Three lower bounds compared for a Hulthén potential with exponential terms

(a) A particle in three dimensions has H = −∇² + V with V = −10/(e^r − 1) + 10e^(−r) − e^(−2r) (ħ²/2m = 1). E₀ is its lowest energy. Bound E₀ by a solvable potential, by a factorization and by Temple's inequality.
(b) As in (a), with V = −16/(e^r − 1) + 10e^(−r) − e^(−2r).

Bounds are rounded outwards (lower ones down, upper ones up), and energy variances are rounded up. Gaps, percentages and ratios of misses come from the rounded numbers as printed.

(a) The ground state has no node, so work among s states. On u = rψ, with u(0) = 0, H acts as −u″ + Vu. Put z = 1 − e^(−r) ∈ (0, 1), so that z′ = 1 − z and V = −10/z + 19 − 8z − z².

The Hulthén potential V₀ = −10/z has levels eₙ = −(10 + (n + 1)²)²/(2n + 2)² while (n + 1)² < 10, and a continuum from −10. Since
  V − V₀ − 10 = 9 − 8z − z² = (1 − z)(9 + z) ≥ 0
min–max gives E₀ ≥ −121/4 + 10 = −81/4.

For real W(r), integrating ‖u′ + Wu‖² by parts gives H = A†A + U, with A = d/dr + W and U = V + W′ − W² (it is enough to treat u that vanish near r = 0). As A†A ≥ 0, E₀ ≥ inf U, and a number lies under U if the difference can be written with no negative term. With W = a/z + b, U = −(a² + a)/z² + (−2ab + a − 10)/z + 19 − b² − 8z − z², and inf U is largest near a = −0.928 and b = 5.01. For W = 5 − 7/(8z),
  W′ = 7/(8z²) − 7/(8z) and W² = 49/(64z²) − 35/(4z) + 25
  U = 7/(64z²) − 17/(8z) − 6 − 8z − z²
  z²(U + 35/2) = 7/64 − 17z/8 + 23z²/2 − 8z³ − z⁴ = (z − 1/10)²[(1 − z)(46/5 + z) + 1339/3775] + (4761/15100)(z − 289/1380)² ≥ 0
so E₀ ≥ −35/2 = −17.5.

Let E₁ be the bottom of the rest of the spectrum in this sector. With the same comparison to V₀ = −10/z, min–max gives E₁ ≥ −49/4 + 10 = −9/4. If E₁ ≥ ρ, then (H − E₀)(H − ρ) ≥ 0, so a state of mean energy η < ρ and variance σ² gives Temple's bounds η − σ²/(ρ − η) ≤ E₀ ≤ η.

For u = (1 − z/2)φ with φ = z e^(−4r), (H + 13)u = (1 − 6z + 3z² + z³/2)φ. Averaging over the normalized φ², ⟨zⁿ⁺¹⟩/⟨zⁿ⟩ = (n + 3)/(n + 11), so ⟨z⟩ = 3/11, ⟨z²⟩ = 1/11, ⟨z³⟩ = 5/143, ⟨z⁴⟩ = 15/1001, ⟨z⁵⟩ = 1/143 and ⟨z⁶⟩ = 1/286. Then
  ‖u‖² = ⟨1 − z + z²/4⟩ = 1 − 3/11 + 1/44 = 3/4
  (u, (H + 13)u) = ⟨1 − 13z/2 + 6z² − z³ − z⁴/4⟩ = 1 − 39/22 + 6/11 − 5/143 − 15/4004 = −1065/4004
  ‖(H + 13)u‖² = ⟨1 − 12z + 42z² − 35z³ + 3z⁴ + 3z⁵ + z⁶/4⟩ = 1 − 36/11 + 42/11 − 175/143 + 45/1001 + 3/143 + 1/1144 = 3111/8008
so η = −13 + (−1065/4004)/(3/4) = −13368/1001 and σ² = (3111/8008)/(3/4) − (355/1001)² < 0.393. Thus E₀ ≥ −13368/1001 − 0.393/(−9/4 + 13368/1001) > −13.391.

So −13.391 ≤ E₀ ≤ −13.354, a gap of 0.28% of the binding energy. Numerically (uncertified) E₀ ≈ −13.3704. On the same scale the lower bounds −20.250, −17.500 and −13.391 miss it by 51%, 31% and 0.15%, and the upper by 0.12%. Here Temple's inequality comes 4.1296/0.0206 ≈ 200 times closer than the factorization.

(b) Put z = 1 − e^(−r) ∈ (0, 1), so that z′ = 1 − z and V = −16/z + 25 − 8z − z².

The Hulthén potential V₀ = −16/z has levels eₙ = −(16 + (n + 1)²)²/(2n + 2)² while (n + 1)² < 16, and a continuum from −16. Since
  V − V₀ − 16 = 9 − 8z − z² = (1 − z)(9 + z) ≥ 0
min–max gives E₀ ≥ −289/4 + 16 = −225/4.

With W = a/z + b, U = −(a² + a)/z² + (−2ab + a − 16)/z + 25 − b² − 8z − z², and inf U is largest near a = −0.969 and b = 8.20. For W = 247/30 − 29/(30z),
  W′ = 29/(30z²) − 29/(30z) and W² = 841/(900z²) − 7163/(450z) + 61009/900
  U = 29/(900z²) − 236/(225z) − 38509/900 − 8z − z²
  z²(U + 11881/225) = 29/900 − 236z/225 + 601z²/60 − 8z³ − z⁴ = (1 − z)[(3721/464)(z − 58/915)² + 455z²/464 + z³] ≥ 0
so E₀ ≥ −11881/225 > −52.80445.

The Hulthén potential V₀ = −17/z has levels eₙ = −(17 + (n + 1)²)²/(2n + 2)² while (n + 1)² < 17, and a continuum from −17. Since
  z(V − V₀ − 17) = 1 + 8z − 8z² − z³ = (1 − z)(1 + 9z + z²) ≥ 0
min–max gives E₁ ≥ −441/16 + 17 = −169/16 > −12.

For u = (1 − z/2)φ with φ = z e^(−7r), (H + 49)u = (1 − 9z/2 + 3z² + z³/2)φ. Averaging over the normalized φ², ⟨zⁿ⁺¹⟩/⟨zⁿ⟩ = (n + 3)/(n + 17), so ⟨z⟩ = 3/17, ⟨z²⟩ = 2/51, ⟨z³⟩ = 10/969, ⟨z⁴⟩ = 1/323, ⟨z⁵⟩ = 1/969 and ⟨z⁶⟩ = 4/10659. Then
  ‖u‖² = ⟨1 − z + z²/4⟩ = 1 − 3/17 + 1/102 = 5/6
  (u, (H + 49)u) = ⟨1 − 5z + 21z²/4 − z³ − z⁴/4⟩ = 1 − 15/17 + 7/34 − 10/969 − 1/1292 = 1211/3876
  ‖(H + 49)u‖² = ⟨1 − 9z + 105z²/4 − 26z³ + 9z⁴/2 + 3z⁵ + z⁶/4⟩ = 1 − 27/17 + 35/34 − 260/969 + 9/646 + 1/323 + 1/10659 = 675/3553
so η = −49 + (1211/3876)/(5/6) = −157059/3230 and σ² = (675/3553)/(5/6) − (1211/3230)² < 0.0875. Thus E₀ ≥ −157059/3230 − 0.0875/(−12 + 157059/3230) > −48.62747.

So −48.62747 ≤ E₀ ≤ −48.62507, a gap of 0.0049% of the binding energy. Numerically (uncertified) E₀ ≈ −48.626344. On the same scale the lower bounds −56.25000, −52.80445 and −48.62747 miss it by 16%, 8.6% and 0.0023%, and the upper by 0.0026%. Here Temple's inequality comes 4.178106/0.001126 ≈ 3711 times closer than the factorization.